Bose–Hubbard model on the square-kagome lattice at filling 3/4

Each site of the infinite square-kagome lattice (a square array of squares of A sites, whose facing sides form triangles with a shared tip B) holds any number of bosons, n = b†b. An A site (2/3 of all) has 2 square bonds and 2 tip bonds, and a B site has 4 tip bonds.
H = −Σ_square K_ij − Σ_tip K_ij + Σ u_i, with K_ij = b_i†b_j + h.c. and u = 10n(n − 1).
Bound e, the lowest energy per site at mean density ⟨n⟩ = 3/4.

Bounds and percentage ranges are rounded outwards (lower ends down, upper ends up). Gaps and other percentages come from the printed numbers.

Anderson's bound writes H as a sum of overlapping cluster Hamiltonians h, each at least its lowest level. A chemical potential handles the density: replacing u by v = u − 1.2n shifts e by −0.9. Each h conserves N = Σ n, so small N can be diagonalized (levels at or near the minimum are rounded down, to certified floors). For the tail of large N, h is bounded by a sum of one-site floors, since ±K_ij ≤ n_i + n_j.
A square bond has h = −K₁₂ + ¼(v₁ + v₂). On |1, 1⟩, |2, 0⟩ (symmetrized) it is [−0.6, −2; −2, 4.4]. For N = 0…2 the lowest levels are 0, −1.3, −1.3016. For whole n the floor is 2.5n² − 3.8n ≥ 3n − 4.3 on each end, so h ≥ 3N − 8.6, which is at least 0.4 from N = 3 on.
A tip bond, from A to B, has h = −K₁₂ + ¼v₁ + ¼v₂. On |0, 2⟩, |1, 1⟩, |2, 0⟩ it is [4.4, −√2, 0; −√2, −0.6, −√2; 0, −√2, 4.4]. For N = 0…2 the lowest levels are 0, −1.3, −1.3016. For whole n the floor is 2.5n² − 3.8n ≥ 3n − 4.3 on A and 2.5n² − 3.8n ≥ 3n − 4.3 on B, so h ≥ 3N − 8.6, which is at least 0.4 from N = 3 on.
So e ≥ 0.9 + 2/3 × (−1.3016) + 4/3 × (−1.3016) ≥ −1.704.

For the star of bonds around an A site, let h be 0.54u − 0.75n at the centre, plus the mean of 0.23u − 0.12n − K over its 2 square neighbours, plus the mean of 0.235u − 0.12n − K over its 2 tip neighbours. For N = 0…6 the lowest levels are 0, −1.463, −1.935, −2.1625, −2.1634, −1.835, −0.186. For whole n the floor is 5.4n² − 8.15n ≥ 1.5n − 4.25 on the centre, 1.15n² − 1.71n ≥ 1.5n − 2.06 on each of 2 tips and 1.175n² − 1.735n ≥ 1.5n − 2.06 on each of 2 tips, so h ≥ 1.5N − 12.49, which is at least −1.99 from N = 7 on.
For the star of bonds around a B site, let h be 0.53u − 0.75n at the centre, plus the mean of 0.46u − 0.24n − 2K over its 4 tip neighbours. For N = 0…6 the lowest levels are 0, −1.463, −1.938, −2.167, −2.1705, −1.845, −0.225. For whole n the floor is 5.3n² − 8.05n ≥ 1.8n − 4.55 on the centre and 1.15n² − 1.71n ≥ 1.8n − 2.42 on each of 4 tips, so h ≥ 1.8N − 14.23, which is at least −1.63 from N = 7 on.
The stars add up to H with u replaced by u − 0.99n, so e ≥ 0.7425 + 2/3 × (−2.1634) + 1/3 × (−2.1705) ≥ −1.424.

Trial states bound e from above. The best Gutzwiller product of one-site states that was found has probabilities P(0), P(1), … ≈ 0.272, 0.707, 0.021, <0.001, … with |⟨b⟩| = 0.61 on A, and 0.272, 0.707, 0.021, <0.001, … with |⟨b⟩| = 0.61 on B. From its unrounded amplitudes, on-site energy 0.4353 and hopping −1.5125 give e ≤ −1.077. Products of clusters of 2 sites, holding 1/4 of the square bonds and 1/4 of the tip bonds, give −1.107. Those of 3 sites, holding 1/2 of the square bonds and 1/2 of the tip bonds, give −1.148.

In the table, a cluster's bonds first have equal weights within a class, each with its share of its ends. Then each u, n and bond gets its own weight. The chemical potential is optimized for every entry. Sectors up to the listed N (lower for a row's smaller clusters) are certified one by one, on symmetric states, which hold the lowest level by Perron–Frobenius. A double star is a bond and every bond that touches it. A star's rim is the bonds among its tips. 'With all neighbours' adds every adjacent site, and all bonds among them. Gaps from the reweighted bounds to −1.148 are relative to T = 1.58, the size of the hopping energy in the cluster product.
clusters | sites | N ≤ | states in the largest sector | e ≥ (equal) | e ≥ (reweighted) | gap | seconds
bonds | 2, 2 | 24 | 25 | −1.702 | −1.702 | 35% | 0.2
triangles | 3 | 6 | 16 | −1.559 | −1.559 | 26% | 0.04
4-rings + tip bonds | 4, 2 | 7 | 20 | −1.652 | −1.652 | 32% | 0.09
stars | 5, 5 | 8 | 175 | −1.440 | −1.423 | 17% | 0.3
stars with their rims | 5, 5 | 8 | 255 | −1.439 | −1.416 | 17% | 0.3
double stars | 7, 7 | 11 | 7476 | −1.374 | −1.362 | 14% | 7
bonds with all neighbours | 7, 7 | 11 | 7476 | −1.381 | −1.358 | 13% | 11
triangles with all neighbours | 9 | 14 | 97944 | −1.356 | −1.325 | 11% | 35

Once averaged over the lattice's symmetries, a state has the same ⟨n⟩, ⟨u⟩ and ⟨K⟩ throughout each class, and reweighting exploits that. The optimum of the equally weighted triangles with all neighbours has these uncertified averages:
part | averages | its best share of the class's u or K
α: 2 A sites of degree 4 | ⟨n⟩ = 0.74, ⟨u⟩ = 0.432 | 0.68
β: 1 B site of degree 4 | ⟨n⟩ = 0.73, ⟨u⟩ = 0.432 | 0.73
γ: 2 A sites of degree 3 | ⟨n⟩ = 0.75, ⟨u⟩ = 0.460 | 0.20
δ: 2 B sites of degree 2 | ⟨n⟩ = 0.77, ⟨u⟩ = 0.485 | 0.27
ε: 2 A sites of degree 2 | ⟨n⟩ = 0.77, ⟨u⟩ = 0.485 | 0.12
1 square bond α–α | ⟨K⟩ = 0.83 | 0.39
2 tip bonds α–β | ⟨K⟩ = 0.82 | 0.46
2 square bonds α–γ | ⟨K⟩ = 0.89 | 0.49
2 tip bonds α–δ | ⟨K⟩ = 0.93 | 0.23
2 tip bonds β–ε | ⟨K⟩ = 0.93 | 0.25
2 tip bonds γ–δ | ⟨K⟩ = 0.97 | 0.06
1 square bond γ–γ | ⟨K⟩ = 0.86 | 0.10
1 square bond ε–ε | ⟨K⟩ = 0.99 | 0.02
After reweighting, ⟨u⟩ = 0.440 on A sites, ⟨u⟩ = 0.441 on B sites, ⟨K⟩ = 0.88 on square bonds and ⟨K⟩ = 0.89 on tip bonds. Leaving the weights of n, of u or of the bonds unoptimized gives −1.341, −1.344 or −1.355. With all weights free, also making equivalent sites agree on every P(n) up to n = 4 adds nothing visible. At the reweighted optimum (−1.325) the 9-site cluster has N = 6 and 7 with weights 0.25 and 0.75. Thus −1.325 ≤ e ≤ −1.148, and the Gutzwiller bound is too high by 4.4% to 16% of T.

With the hopping scaled by s, using reweighted stars with their rims:
s | e ≥ | Gutzwiller e ≤ | its largest |⟨b⟩|
1/4 | −0.263 | −0.202 | 0.47
1/2 | −0.589 | −0.442 | 0.51
3/4 | −0.975 | −0.730 | 0.56
5/4 | −1.907 | −1.486 | 0.66
3/2 | −2.439 | −1.955 | 0.70
2 | −3.604 | −3.026 | 0.76
As e is concave in s, the true hopping energy at s = 1 is at least (−3.604 + 1.148)/1 = −2.456 and at most (−1.148 + 0.263)/0.75 = −1.18.